Lehmann's and Ritz's bounds from two functions for a linear rotor in an axial field

(a) A linear rotor has H = L² + V with V = −(1/4) cos²θ + (1/2) cos³θ, in units of its rotational constant. E₀ < E₁ < … are its levels with L_z = 1. Enclose E₀ and E₁ with 2 × 2 matrices.
(b) As in (a), with V = −cos²θ + (1/2) cos³θ.
(c) As in (a), with V = −4 cos²θ + (1/2) cos³θ.

Bounds, including those on roots, are rounded outwards (lower ones down, upper ones up). Percentage gaps come from the rounded numbers as printed.

(a) Writing ψ = f(θ) sin θ e^(iϕ) turns H into −∇² + V on f, where ∇²f = f″ + 3f′ cot θ, with weight sin³θ, and V gains the constant 2. With c = cos θ ∈ [−1, 1] and the constant 2 included, V = c³/2 − c²/4 + 2.

Without V, level n is n(n + 3). Since
  V − 5/4 = c³/2 − c²/4 + 3/4 = (c + 1)[(1/2)(c − 3/4)² + 15/32] ≥ 0
min–max gives E₂ ≥ 10 + 5/4 = 45/4.

Put K = H − 45/4, and take χ₁ = 1 and χ₂ = c. Then Kχ₁ = c³/2 − c²/4 − 37/4 and Kχ₂ = c⁴/2 − c³/4 − 21c/4. Averaging over the normalized measure, ⟨cⁿ⁺²⟩/⟨cⁿ⟩ = (n + 1)/(n + 5) and odd moments vanish, so ⟨c²⟩ = 1/5, ⟨c⁴⟩ = 3/35, ⟨c⁶⟩ = 1/21 and ⟨c⁸⟩ = 1/33. Then
  A₁₁ = (χ₁, Kχ₁) = ⟨c³/2 − c²/4 − 37/4⟩ = −1/20 − 37/4 = −93/10
  A₁₂ = (χ₁, Kχ₂) = ⟨c⁴/2 − c³/4 − 21c/4⟩ = 3/70
  A₂₂ = (χ₂, Kχ₂) = ⟨c⁵/2 − c⁴/4 − 21c²/4⟩ = −3/140 − 21/20 = −15/14
  B₁₁ = (Kχ₁, Kχ₁) = ⟨c⁶/4 − c⁵/4 + c⁴/16 − 37c³/4 + 37c²/8 + 1369/16⟩ = 1/84 + 3/560 + 37/40 + 1369/16 = 9083/105
  B₁₂ = (Kχ₁, Kχ₂) = ⟨c⁷/4 − c⁶/4 + c⁵/16 − 29c⁴/4 + 29c³/8 + 777c/16⟩ = −1/84 − 87/140 = −19/30
  B₂₂ = (Kχ₂, Kχ₂) = ⟨c⁸/4 − c⁷/4 + c⁶/16 − 21c⁵/4 + 21c⁴/8 + 441c²/16⟩ = 1/132 + 1/336 + 9/40 + 441/80 = 2213/385
and the overlaps are S = [[1, 0], [0, 1/5]]. A is negative definite, with determinant 12204/1225.

Write E = 45/4 − s. Ritz's det(A + sS) = 0 is 245s² − 3591s + 12204 = 0, with roots of at least 9.30232 and 5.35481. Lehmann's det(B + sA) = 0 is 4832784s² − 70866450s + 241013569 = 0, with roots of at most 9.303 and 5.36071. The latter is Ritz's method for 1/K on the vectors Kχ, and gives lower bounds on E₀ and E₁, since K has no third negative level.

So 1.94700 ≤ E₀ ≤ 1.94768 and 5.88929 ≤ E₁ ≤ 5.89519, gaps of 0.017% and 0.15% of the numerical spacing. The uncertified numerical values are 1.947175 and 5.890599.

(b) With c = cos θ ∈ [−1, 1] and the constant 2 included, V = c³/2 − c² + 2.

Without V, level n is n(n + 3). Since
  V − 1/2 = c³/2 − c² + 3/2 = (c + 1)[(3/8)(c − 2)² + c²/8] ≥ 0
min–max gives E₂ ≥ 10 + 1/2 = 21/2.

Put K = H − 21/2, and take χ₁ = 1 and χ₂ = c. Then Kχ₁ = c³/2 − c² − 17/2 and Kχ₂ = c⁴/2 − c³ − 9c/2. Averaging over the normalized measure, ⟨cⁿ⁺²⟩/⟨cⁿ⟩ = (n + 1)/(n + 5) and odd moments vanish, so ⟨c²⟩ = 1/5, ⟨c⁴⟩ = 3/35, ⟨c⁶⟩ = 1/21 and ⟨c⁸⟩ = 1/33. Then
  A₁₁ = (χ₁, Kχ₁) = ⟨c³/2 − c² − 17/2⟩ = −1/5 − 17/2 = −87/10
  A₁₂ = (χ₁, Kχ₂) = ⟨c⁴/2 − c³ − 9c/2⟩ = 3/70
  A₂₂ = (χ₂, Kχ₂) = ⟨c⁵/2 − c⁴ − 9c²/2⟩ = −3/35 − 9/10 = −69/70
  B₁₁ = (Kχ₁, Kχ₁) = ⟨c⁶/4 − c⁵ + c⁴ − 17c³/2 + 17c² + 289/4⟩ = 1/84 + 3/35 + 17/5 + 289/4 = 15907/210
  B₁₂ = (Kχ₁, Kχ₂) = ⟨c⁷/4 − c⁶ + c⁵ − 13c⁴/2 + 13c³ + 153c/4⟩ = −1/21 − 39/70 = −127/210
  B₂₂ = (Kχ₂, Kχ₂) = ⟨c⁸/4 − c⁷ + c⁶ − 9c⁵/2 + 9c⁴ + 81c²/4⟩ = 1/132 + 1/21 + 27/35 + 81/20 = 751/154
and the overlaps are S = [[1, 0], [0, 1/5]]. A is negative definite, with determinant 10503/1225.

Write E = 21/2 − s. Ritz's det(A + sS) = 0 is 245s² − 3339s + 10503 = 0, with roots of at least 8.7024 and 4.9261. Lehmann's det(B + sA) = 0 is 1039797s² − 14194062s + 44753734 = 0, with roots of at most 8.7083 and 4.9426.

So 1.7917 ≤ E₀ ≤ 1.7976 and 5.5574 ≤ E₁ ≤ 5.5739, gaps of 0.16% and 0.44% of the numerical spacing. The uncertified numerical values are 1.79247 and 5.56571.

(c) With c = cos θ ∈ [−1, 1] and the constant 2 included, V = c³/2 − 4c² + 2.

Without V, level n is n(n + 3). Since
  V + 5/2 = c³/2 − 4c² + 9/2 = (c + 1)[(1 − c)(4 − c/2) + 1/2] ≥ 0
min–max gives E₂ ≥ 10 − 5/2 = 15/2.

Put K = H − 15/2, and take χ₁ = 1 and χ₂ = c. Then Kχ₁ = c³/2 − 4c² − 11/2 and Kχ₂ = c⁴/2 − 4c³ − 3c/2. Averaging over the normalized measure, ⟨cⁿ⁺²⟩/⟨cⁿ⟩ = (n + 1)/(n + 5) and odd moments vanish, so ⟨c²⟩ = 1/5, ⟨c⁴⟩ = 3/35, ⟨c⁶⟩ = 1/21 and ⟨c⁸⟩ = 1/33. Then
  A₁₁ = (χ₁, Kχ₁) = ⟨c³/2 − 4c² − 11/2⟩ = −4/5 − 11/2 = −63/10
  A₁₂ = (χ₁, Kχ₂) = ⟨c⁴/2 − 4c³ − 3c/2⟩ = 3/70
  A₂₂ = (χ₂, Kχ₂) = ⟨c⁵/2 − 4c⁴ − 3c²/2⟩ = −12/35 − 3/10 = −9/14
  B₁₁ = (Kχ₁, Kχ₁) = ⟨c⁶/4 − 4c⁵ + 16c⁴ − 11c³/2 + 44c² + 121/4⟩ = 1/84 + 48/35 + 44/5 + 121/4 = 1213/30
  B₁₂ = (Kχ₁, Kχ₂) = ⟨c⁷/4 − 4c⁶ + 16c⁵ − 7c⁴/2 + 28c³ + 33c/4⟩ = −4/21 − 3/10 = −103/210
  B₂₂ = (Kχ₂, Kχ₂) = ⟨c⁸/4 − 4c⁷ + 16c⁶ − 3c⁵/2 + 12c⁴ + 9c²/4⟩ = 1/132 + 16/21 + 36/35 + 9/20 = 1731/770
and the overlaps are S = [[1, 0], [0, 1/5]]. A is negative definite, with determinant 4959/1225.

Write E = 15/2 − s. Ritz's det(A + sS) = 0 is 245s² − 2331s + 4959 = 0, with roots of at least 6.302 and 3.211. Lehmann's det(B + sA) = 0 is 490941s² − 4864770s + 10994266 = 0, with roots of at most 6.422 and 3.488.

So 1.078 ≤ E₀ ≤ 1.198 and 4.012 ≤ E₁ ≤ 4.289, gaps of 3.9% and 8.9% of the numerical spacing. The uncertified numerical values are 1.1141 and 4.2223.